Temple and Schur bounds for Mn₃ as a triangle

Site 1 is Mn²⁺ (s = 5/2); sites 2, 3 are Mn³⁺ (s = 2). H = Σ J Sᵢ·Sⱼ over 3 bonds (model values, cm⁻¹):
J = 5 on 1–3
J = 4 on 1–2
J = −4 on 2–3
Bound E(S), the lowest energy of total spin S, and find the ground state's spin.

Bounds are rounded outwards (lower ones down, upper ones up), and the squared elements w and the terms of Schur's sum are rounded up. Errors and differences come from the printed numbers.

With S(…) summing spins, H is H₀ = −4 S₂·S₃ + 4 S₁·S(2,3) plus V = S₁·S₃. If S(2,3) has spin a, H₀ has Kambe's levels ε = −4 a(a+1) + 2 S(S+1) + 6.5. Also S₁·S₃ ≥ −2×(5/2 + 1) = −7.

By Weyl, a sector's nth level is at least its nth ε − 7; ρ is this bound for n = 2. Its first Kambe state has ⟨H⟩ = η ≥ E, where each bond of V adds J × projection factors × the dot product of the groups it joins. V's squared elements w to other states follow from 6j symbols, and only nonzero ones are listed. Temple gives E ≥ η − Σw/(ρ − η) if η < ρ. The Schur complement gives E ≥ L if L < ρ and Σ w/(ε − 7 − L) ≤ η − L.

S = 3/2, 4 multiplets: a = 4 at ε = −66, 3 at −34, 2 at −10, 1 at 6.
  η = −66 + 1×(1/2)×(−25/2) = −72.25, and ρ = −41.
  To a = 3 at −34: w < 1.206
  Temple: E ≥ −72.25 − 1.206/31.25 ≥ −72.2886.
  Schur: L = −72.2886 works, as 1.206/31.2886 ≤ 0.03855 ≤ 0.0386.

S = 5/2, 5 multiplets: a = 4 at ε = −56, 3 at −24, 2 at 0, 1 at 16, …
  η = −56 + 1×(1/2)×(−10) = −61, and ρ = −31.
  To a = 3 at −24: w < 2.858
  Temple: E ≥ −61 − 2.858/30 ≥ −61.0953.
  Schur: L = −61.095 works, as 2.858/30.095 ≤ 0.09497 ≤ 0.095.

Diagonalization certifies −72.285479 ≤ E(3/2) ≤ −72.285478. Errors from that upper end, relative to η − E ≈ −72.25 + 72.285478 = 0.035478, with Schur and Ritz keeping the lowest Kambe states exactly:
  Weyl: ≥ −73 (2014%)
  Temple: ≥ −72.2886 (8.8%)
  1 state: ≥ −72.2886 (8.8%), ≤ −72.25 (100%)
  2 states: ≥ −72.285484 (0.017%), ≤ −72.285414 (0.18%)
Second-order perturbation theory, −72.25 − 1.206/32 ≈ −72.2877, is too low by 6.3% of η − E.

For other spins Weyl gives E(7/2) ≥ −49 from a = 4, E(1/2) ≥ −47 from a = 3, E(9/2) ≥ −31 from a = 4, and no less for the rest. So S = 3/2 is lowest, by between −61.095 + 72.285478 = 11.190478 and −61 + 72.285479 = 11.285479 cm⁻¹.